The electron repulsion of difluorine from density matrices under an energy cap

Difluorine, F₂, has a bond of 1.40 Å along z. Ĥ is the Coulomb Hamiltonian of 10 electrons (8 more are frozen) in 8 orbitals: 1πu⁴ 3σg² 1πg⁴ of Hartree–Fock (RHF) in cc-pVTZ, and the span of their 3 most occupied MP2 natural virtuals. Its rounded integrals define a finite-basis problem, not the continuum one. Energies are in mEh, with totals counted from E(RHF) = −198.754 Eh. The Fock levels are 1πu −812, 3σg −754, 1πg −662, 3σu 225 and 2πu 1378. Percentages are uncertified weights of vectors in excitations i → a of the RHF determinant (only the largest are listed).

ψ is the lowest of 178 ¹Ag states (in D₂h), and A is the electron repulsion, Σ1/r_ij over pairs of the 10 active electrons (in Eh). Operators are projected on these states. Enclose ⟨A⟩ in ψ by semidefinite programs over the 196 elements of the one- and two-electron density matrices, given the electron number N, the spin S and an upper bound U on the energy. Bounds are rounded outwards. Widths are taken from the printed bounds; other table entries, intermediate steps and diagnostics use unrounded values.

On the ¹Ag states, verified factorizations give A₋ = 21.76 ≤ A ≤ A₊ = 30.89. Every state has ⟨O†O⟩ ≥ 0 for O ~ aa (D), a†a† (Q) and a†a (G), and ⟨O†O + OO†⟩ ≥ 0 for aaa (T1) and a†aa (T2). For O ~ a†a that keep its spin and spatial symmetry, the eigenstate ψ also obeys 2 Brillouin equations ⟨[Ĥ, O]⟩ = 0 (B) and, being the lowest, stability, ⟨[O†, [Ĥ, O]]⟩ ≥ 0 (St). So ⟨A⟩ lies between the extremes of A over all density matrices that pass these tests and have ⟨Ĥ⟩ ≤ U; no gap is needed. With U = −117.30, from full CI, verified dual solutions give these intervals, whose widths are in units of 0.232, the distance from RHF's 25.833 to the uncertified true 25.601:
conditions | largest block | seconds | energy ≥ | ⟨A⟩ | width
D and occupations ≤ 2 | 10 | 0.23 | −10617 | [16.14, 27.66] | 50
DQ | 10 | 0.31 | −554 | [21.54, 26.46] | 21
DQG | 12 | 0.49 | −129 | [25.31, 25.85] | 2.3
DQG + B | 12 | 0.47 | −129 | [25.51, 25.66] | 0.65
DQG + T1 + T2 | 74 | 9.7 | −117.66 | [25.552, 25.648] | 0.41
DQG + T1 + T2 + B | 74 | 9.5 | −117.66 | [25.587, 25.613] | 0.11

B removes 72% of the DQG width. It cannot raise the energy bound, since the relaxed set is closed under orbital rotations. T1 and T2 take the distance from that bound to U from 11.7 to 0.36, for which a square-root law predicts a width of 0.54×√(0.36/11.7) ≈ 0.095; it is 0.096. Keeping occupations between 0 and 2, DQG + B gives [25.50, 25.66] without D, [25.43, 25.76] without Q and [22.38, 25.74] without G.

On states of this N and S, with the squares O†O sorted by O's spin, the DQG certificates read, with rounded multipliers, A − 25.31 ⪰ 0.0119(U − Ĥ) + squares, whose mean in ψ includes 67% from singlet G, 14% from triplet G and 7.9% from singlet Q; and 25.85 − A ⪰ 0.0120(U − Ĥ) + squares, whose mean in ψ includes 67% from singlet G, 16% from triplet G and 5.7% from singlet Q. DQG's extreme one-electron density matrices (uncertified) differ most in:
element | at the minimum | in ψ | at the maximum
1πu–2πu | 0.093 | 0.022 | −0.046
2πu (one orbital) | 0.021 | 0.012 | 0.011
1πg (one orbital) | 1.981 | 1.989 | 1.986
1πu (one orbital) | 1.987 | 1.997 | 1.992
The minimum has |⟨[Ĥ, O]⟩| = 300 for the rotation of 1πu into 2πu, and a violated doublet T2 condition, led by a†(2πu) a(1πg) a(2πu). The maximum has |⟨[Ĥ, O]⟩| = 300 for the rotation of 1πu into 2πu, and a violated doublet T2 condition, led by a†(2πu) a(1πg) a(2πu).

Looser caps give these intervals, beside the extremes over genuine states under the same cap:
cap U | all ¹Ag states (uncertified) | DQG | DQG + B | DQG + B + St
none | – | [21.74, 30.90] | [23.58, 29.49] | [23.69, 27.65]
0 (RHF) | [24.75, 26.47] | [24.69, 26.49] | [25.34, 25.90] | [25.34, 25.90]
−113.3 (CISD) | [25.44, 25.76] | [25.27, 25.90] | [25.49, 25.67] | [25.49, 25.67]
−117.30 (full CI) | [25.593, 25.608] | [25.31, 25.85] | [25.51, 25.66] | [25.51, 25.66]

Under the RHF and CISD caps, DQG + B gives a narrower interval than perfect knowledge of which density matrices belong to states would. With no cap, B and St leave 43% of DQG's interval, and B alone 65%. The RHF value, 25.8326, is first excluded by DQG + B, and DQG + T1 + T2 + B proves that correlation in this space lowers ⟨A⟩ by 0.219 to 0.246 Eh.